Moment hierarchy for the spin-1/2 Heisenberg model on the J₁–J₂ face-centred cubic lattice, J = (1, 0.6)

Spins 1/2 sit on the infinite J₁–J₂ face-centred cubic lattice. Its 3D cell has one site (A), and A(1,0,0) is A shifted by (1,0,0) cells. Each cell's nine bonds form two symmetry classes:
class 1, J₁ = 1: A–A(1,0,0), A–A(0,1,0), A–A(0,0,1), A–A(1,−1,0), A–A(1,0,1), A–A(0,1,1) (first neighbours, making a connected net)
class 2, J₂ = 0.6: A–A(1,1,1), A–A(1,−1,1), A–A(1,−1,−1) (second neighbours, making separate nets)
H = Σ J Sᵢ·Sⱼ counts each bond once, with ħ = 1. Bound the ground-state energy per site, e.

Bounds and proved ranges are rounded outwards (lower ends down, upper ends up), and a tiny safety margin can shift even round values. Gaps and percentages come from the printed numbers.

Let c₁, c₂ be the means of ⟨S·S⟩ over each class. Then e = 6c₁ + 1.8 c₂. Adding angular momenta shows 6c₂ ≥ −2 on a six-arm star (A, A(1,1,1), A(1,−1,1), A(1,−1,−1), A(−1,1,1), A(−1,1,−1), A(−1,−1,−1)) and 8c₁ + 2c₂ ≥ −3/2 on a 5-site simplex (A, A(1,0,0), A(0,0,−1), A(1,−1,0), A(0,−1,−1)). Multiplying by 0.05 and 0.75 and summing gives e ≥ −1.2250.

Any state bounds e from above. These repeat a unit along the given cell vectors, perhaps with commuting or disjoint gates on top, so that interval arithmetic can evaluate them on the infinite lattice.
optimized unit | repeated by | e ≤
two unentangled spins | (1,0,0) (0,1,2) (0,1,0) | −0.45 + 10⁻⁶
two spins with 18 commuting gates exp(−iθSᶻSᶻ), one a bond, in local axes | (1,0,0) (0,1,2) (0,1,0) | −0.6081
one 16-site cluster | (3,0,1) (1,−2,1) (0,2,2) | −0.5684
one 16-site cluster joined by four 4-site gates | (3,−1,0) (1,−2,1) (0,2,2) | −0.5962

The matrix ⟨P†Q⟩ over any list of operators is positive semidefinite in every state. A ground state averaged over symmetries keeps its energy, so entries can be equated under translations and 48 point operations, and many vanish or coincide by spin symmetries and time reversal. Optimizing over the remaining entries, or moments, is a semidefinite program, whose dual certificate is verified in interval arithmetic. The list is centred on A, with 1 included, and reach is the sum of an operator's sites' distances from the centre, in bonds. For example, with A, A(1,0,0), A(1,1,1) as sites 0 to 2, the matrix's real part, summed over components, includes
P \ Q | S₀ | S₁ | S₂ | iS₀×S₁ | iS₀×S₂
S₀ | 3/4 | c₁ | c₂ | −c₁ | −c₂
S₁ | c₁ | 3/4 | c₁ | c₁ | 0
S₂ | c₂ | c₁ | 3/4 | 0 | c₂
iS₀×S₁ | −c₁ | c₁ | 0 | 3/8 − (1/2)c₁ | (1/2)c₁
iS₀×S₂ | −c₂ | 0 | c₂ | (1/2)c₁ | 3/8 − (1/2)c₂

rung | operators added (how many) | moments | e ≥ | relative gap to −0.6081 | uncertified c₁, c₂ | seconds
1 | Sᵢ to reach 1 (19) | 6 | −1.3501 | 122% | 0.00, −0.75 | <0.1
2 | Sᵢ·Sⱼ on bonds to reach 2 (78) | 52 | −1.0017 | 65% | −0.09, −0.27 | <0.1
3 | Sᵢ×Sⱼ on bonds to reach 2 (78) | 114 | −0.9044 | 49% | −0.09, −0.20 | 0.2
4 | rank-2 SᵢSⱼ on bonds to reach 2 (78) | 114 | −0.9044 | 49% | −0.09, −0.20 | 0.2
5 | products of spins two steps apart to reach 2 (477) | 724 | −0.7655 | 26% | −0.08, −0.15 | 2
6 | Sᵢ to reach 3 (231); Sᵢ·Sⱼ on bonds to reach 3 (264); rank-2 SᵢSⱼ on bonds to reach 3 (264) | 1878 | −0.7441 | 22% | −0.08, −0.14 | 15
Rank 2 is the symmetric traceless part of the tensor product, and pairs two steps apart get all three products. The levels of a six-arm star require 6c₂ ≥ −2, but rung 1 has −4.50. Rung 2 has −1.62.

Starting from rung 5's −0.7655, each group of operators is either dropped or extended by one shell, and the extensions' gains were used to choose rung 6:
operators | e ≥ if dropped | next reach (how many) | moments | e ≥ if extended
Sᵢ | −0.7655 | 2 (85) | 724 | −0.7653
Sᵢ·Sⱼ on bonds | −0.7662 | 3 (264) | 1112 | −0.7655
Sᵢ×Sⱼ on bonds | −0.7655 | 3 (264) | 1471 | −0.7655
rank-2 SᵢSⱼ on bonds | −0.7681 | 3 (264) | 1845 | −0.7655
products of spins two steps apart | −0.9044 | not run | – | –
Dropping products of spins two steps apart costs most, 0.1389 or 88% of that rung's gap. Of the extensions that were run, that of Sᵢ gains most, 0.0002 or 0.13% of that rung's gap. Adding Sᵢ·Sⱼ on bonds gained 0.3484 at first, but only 0.0007 of that is lost by dropping them now.

Rung 6 raises the −1.2250 worked out above to −0.7441, with a separate certificate that isn't printed. So −0.7441 ≤ e ≤ −0.6081, which is 0.1581 to 0.2941 below the unentangled state's −0.45. Minimizing and maximizing a mean under rung 5 and e ≤ −0.6081 bounds it too.
symmetry-averaged mean | rung 6, uncertified | best trial state | proved range
c₁ | −0.083 | −0.030 | −0.139 to −0.005
c₂ | −0.137 | −0.239 | −0.319 to 0.123
S·S on A–A(1,1,0) (2 steps) | 0.049 | not run | −0.024 to 0.107
S·S on A–A(2,0,0) (2 steps) | 0.060 | not run | −0.144 to 0.247
S·S on A–A(1,1,−1) (3 steps) | −0.092 | not run | ≥ −0.427
S·S on A–A(2,1,0) (3 steps) | −0.037 | not run | −0.176 to 0.160

At other values of J₂, rung 5 and a state with commuting gates, its repeating unit and angles chosen afresh for each row, give these bounds, beside the rung's uncertified means:
J₂ | e ≥ | e ≤ | relative gap | c₁ | c₂ | S·S on A–A(1,1,0)
0 | −0.8319 | −0.6767 | 23% | −0.14 | 0.11 | 0.07
0.2 | −0.7754 | −0.6326 | 23% | −0.14 | 0.08 | 0.08
0.4 | −0.7401 | −0.5848 | 27% | −0.13 | 0.03 | 0.08
0.8 | −0.8917 | −0.7626 | 17% | −0.05 | −0.25 | 0.03
1 | −1.0529 | −0.9280 | 13% | −0.03 | −0.28 | 0.02
1.4 | −1.4062 | −1.2696 | 11% | −0.02 | −0.30 | 0.02